Finite-size gap criteria for a qutrit chain with a matrix-product ground state

On an infinite chain with the states |0⟩, |1⟩, |2⟩, Ω has amplitudes ⋯A(s₁)A(s₂)⋯, where
A(0) = [[0,2], [−2,2]]
A(1) = [[1,−2], [−1,0]]
A(2) = [[0,2], [0,0]]
In H = Σhᵢ, each h projects 2 adjacent sites on the kernel of their density matrix in Ω. Bound the bulk gap Δ.

All bounds are rounded outwards (lower ones down, upper ones up). The percentage width comes from the printed bounds, as does the percentage after “at least”, which is rounded down.

The entries of A(s₁)A(s₂) give the 2-site states that occur in Ω:
(1,1): −4|00⟩ − 2|01⟩ + 4|10⟩ + 3|11⟩ − 4|20⟩ − 2|21⟩
(1,2): 4|00⟩ − 2|10⟩ − 2|11⟩ + 2|12⟩ + 4|20⟩
(2,1): −4|00⟩ − 4|01⟩ − |11⟩
(2,2): 4|01⟩ − 4|02⟩ − 2|10⟩ + 2|11⟩ − 2|12⟩
They span 4 of 9 dimensions. Products of length 2 span all 2×2 matrices and 3 sites have exactly 4 zero-energy states. So on any longer stretch those differ only by their end indices, and Ω is the infinite chain's only one. The range of h is the orthogonal complement, spanned by these orthogonal vectors (squared norms in brackets):
φ₁ = |22⟩ (1)
φ₂ = |10⟩ − |12⟩ + |20⟩ (3); φ₃ = |02⟩ − |10⟩ − |12⟩ − 2|21⟩ (7); φ₄ = 4|00⟩ − 3|01⟩ − 4|02⟩ + |10⟩ − 4|11⟩ − 3|12⟩ − 4|20⟩ − |21⟩ (84); φ₅ = 14|00⟩ − 21|01⟩ + 4|02⟩ − 11|10⟩ + 28|11⟩ − 11|12⟩ + 13|21⟩ (1848)

H² is H plus anticommutators, and only those of overlapping terms can be negative. Projectors obey {h₁,h₂} ≥ −c(h₁ + h₂), where c² is the largest eigenvalue x < 1 of h₁h₂. Its distinct blocks with such an x above 0:
On the 26 states connected to |000⟩ h₁ and h₂ have ranks 14 and 14; x = 0.7585
So c ≤ 0.871: H² ≥ (1 − 2c)H has coefficient −0.742 and fails.

Finite-size criteria. Let εₘ be the least nonzero level of m consecutive terms. Here ε₅ ≥ 0.0515, so for weights wⱼ the translates of (Σwⱼhⱼ)² sum to at least ε₅(Σwⱼ)²H/5, by Cauchy–Schwarz. That sum counts the products of terms n apart with weight qₙ = Σwⱼwⱼ₊ₙ. Compared with q₁H², it lacks only products of commuting terms, which are ≥ 0, and h² = h bounds its excess.
Knabe's flat weights: w = (1, 1, 1, 1, 1), q = (5, 4, 3, 2, 1), so 4H² + H ≥ (5²/5)·0.0515H, which is empty unless ε₅ > 1/5.
Gosset and Mozgunov's j(m + 1 − j): w = (5, 8, 9, 8, 5), q = (259, 224, 154, 80, 25), so 224H² + 35H ≥ (35²/5)·0.0515H, which is empty unless ε₅ > 1/7.

The transfer map E(X) = ΣA(s)XA(s)ᵀ is [[1,−2,−2,12], [−1,0,−2,4], [−1,−2,0,4], [5,−4,−4,4]] on X₁₁,X₁₂,X₂₁,X₂₂. From (x − 2)(x − 9)(x² + 6x + 16) = 0 its top eigenvalue is λ = 9, with left eigenvector L = [[3,−2], [−2,4]] and right R = [[29,5], [5,21]]. The next in modulus is 4.00e^(±0.77πi), so the correlation length is 1.23.

Upper bound. Superpose, with phases zˣ = e^(ikx), the states in which site x has B in place of A, where B(0) = e₁₁ + e₁₂ − 3e₂₁ + 3e₂₂, B(1) = −2e₂₁, B(2) = e₁₁ in matrix units eᵢⱼ. A term of H feels only the copies with B under it, and each φ contributes:
φ | N = ⟨φ|BA + zAB⟩ | tr(N†LNR)/‖φ‖²
φ₁ | 2e₁₂ | 252
φ₂ | (2+z)e₁₂ − ze₂₂ | 161 + 140 cos k
φ₃ | −2e₁₁ + (6+5z)e₁₂ + (2+z)e₂₂ | 2903/7 + (2512/7) cos k
φ₄ | (−9+4z)e₁₁ + (8−5z)e₁₂ + (2−10z)e₂₁ + (−2+15z)e₂₂ | 23959/42 − (5717/14) cos k
φ₅ | (−15−28z)e₁₁ + (80+139z)e₁₂ + (−14−14z)e₂₁ + (50+67z)e₂₂ | 47645/84 + 483.1 cos k
The sum 165091/84 + 573.6 cos k, over λ²tr(LR) = 12231, is the energy per site: 0.1138 at k = π. Less their component 0.952 along Ω, copies 0,1,2,3 sites apart overlap by 0.762, −0.394, 0.244, −0.0751, and the Fourier sum of all overlaps is the squared norm per site, 2.144. So Δ ≤ 0.0531. The single mode Σₓe^(ikx)(Oₓ − ⟨O⟩)Ω with O = |0⟩⟨1| and k = π gives 0.389. Optimizing B on 1, 2, 3, 4, 5 sites (8, 24, 72, 216, 648 parameters, 3 s) gives Δ ≤ 0.0504, 0.0484, 0.0481, 0.0481, 0.0481 at k = 41π/48.

The lower bounds from each length follow, but no length makes a finite-size criterion positive. A semidefinite program also finds a γ for which H² − γH splits into positive m-term pieces and positive distant products, so Δ ≥ γ.
m | largest matrix | εₘ ≥ | unknowns in the program | γ | seconds
2 | 26 | 0.1290 | 11 | fails (≈ −0.28) | 0.02
3 | 80 | 0.0637 | 254 | 0.0395 | 0.1
4 | 242 | 0.0547 | 2927 | 0.0464 | 9
5 | 728 | 0.0515 | – | not run | 0.5

So 0.0464 ≤ Δ ≤ 0.0481, a width of 3.5% of the upper bound. The level ε₅ exceeds Δ by at least 7.0%.

Multiplying A(1) by t and rebuilding h gives these brackets, from γ on 3 terms and B on 4 sites:
t | correlation length | Δ
1/3 | 2.97 | 0 to 0.00710
1/2 | 2.47 | 0 to 0.0166
1 | 1.23 | 0.0395 to 0.0481
2 | 1.58 | 0.0262 to 0.0292
3 | 1.60 | 0.0157 to 0.0207